Ranking 4 shapes of H₈⁷⁺

Shape I: Sites 1–8 are fixed at (0,1,2), (1,1,1), (2,0,1), (2,1,0), (2,2,1), (3,0,0), (3,1,1) and (3,2,2), in units of 1.6/√2.
Shape II: Sites 1–8 are fixed at (0,1,2), (1,1,1), (1,2,0), (1,3,1), (2,0,1), (2,1,2), (2,2,1) and (3,2,2), in units of 1.6/√2.
Shape III: Sites 1–8 are fixed at (0,2,1), (1,2,0), (1,3,1), (2,0,1), (2,1,2), (2,2,1), (3,1,1) and (3,3,1), in units of 1.6/√2.
Shape IV: Sites 1–8 are fixed at (0,0,1), (0,1,0), (0,1,2), (0,2,1), (1,0,0), (1,0,2), (2,0,1) and (2,1,2), in units of 1.6/√2.
Each site holds a proton. An electron in ℝ³ has H = −½Δ − Σ Zᵢ/rᵢ in atomic units, Zᵢ being the 8 charges and rᵢ its distances to them. How do I, II, III and IV rank by the ground energy E, and by E + U with the nuclear repulsion U?

Bounds are rounded outwards (lower ones down, upper ones up). Differences and the percentage come from the printed bounds.

First, each one's point group, its repulsion, and the upper bound from an atomic orbital exp(−Zᵢrᵢ) on the best site:
I (C₁): U = 14/1.6 + 2/√5.12 + 7/√7.68 + 2/3.2 + 2/√12.8 + 1/√17.92 is in [13.5800, 13.5801]. Site 7 feels the potential 5/1.6 + 1/2.26 + 1/3.58 ≈ 3.85, and gives E ≤ −3.99.
II (C₁): U = 12/1.6 + 3/√5.12 + 10/√7.68 + 1/3.2 + 2/√12.8 is in [13.3057, 13.3058]. Site 2 feels the potential 5/1.6 + 1/2.26 + 1/2.77 ≈ 3.93, and gives E ≤ −4.07.
III (C₂): U = 11/1.6 + 4/√5.12 + 7/√7.68 + 2/3.2 + 4/√12.8 is in [12.9117, 12.9118]. Site 6 feels the potential 5/1.6 + 2/2.26 ≈ 4.01, and gives E ≤ −4.14.
IV (C₁): U = 12/1.6 + 5/√5.12 + 9/√7.68 + 2/3.2 is in [13.5823, 13.5824]. Site 1 feels the potential 4/1.6 + 2/2.26 + 1/2.77 ≈ 3.75, and gives E ≤ −3.94.

By Lieb's monotonicity theorem, E can't fall if none of the 28 distances shrinks. No matching of equal nuclei does that for any two of I, II, III and IV.

Write E = −k²/2. Relative to −½Δ + k²/2, each k/rᵢ has the eigenvalue 1/n on the nth shell of Sturmians (hydrogen orbitals with exponent k) about its site. Raising these to 1/(N+1) past shell N can only strengthen the attraction, and dropping them only weaken it, so finite matrices enclose E (Birman–Schwinger). The table has these enclosures, and how many of the 6 pairs they order.
N | I | II | III | IV | by E | by E+U | time
2 | [−5.96, −2.88] | [−5.91, −2.74] | [−5.87, −2.61] | [−5.88, −2.74] | 0 | 0 | 0.2 s
4 | [−4.84, −4.32] | [−4.72, −4.27] | [−4.56, −4.07] | [−4.68, −4.29] | 0 | 1 | 0.3 s
7 | [−4.749, −4.716] | [−4.659, −4.632] | [−4.487, −4.459] | [−4.619, −4.594] | 6 | 6 | 3.0 s

With the best bounds above, the differences in E are II − I in [0.057, 0.117], IV − II in [0.013, 0.065] and III − IV in [0.107, 0.160]. So I < II < IV < III. The widest enclosure is 14% of the least difference between I and III, 0.229. Despite a smaller U, I binds the electron better than IV and II binds the electron better than IV. The single orbitals wrongly put II below I, III below I, III below II and III below IV. The differences in E + U are II − III in [0.193, 0.250], I − II in [0.157, 0.218] and IV − I in [0.099, 0.158]. So III < II < I < IV.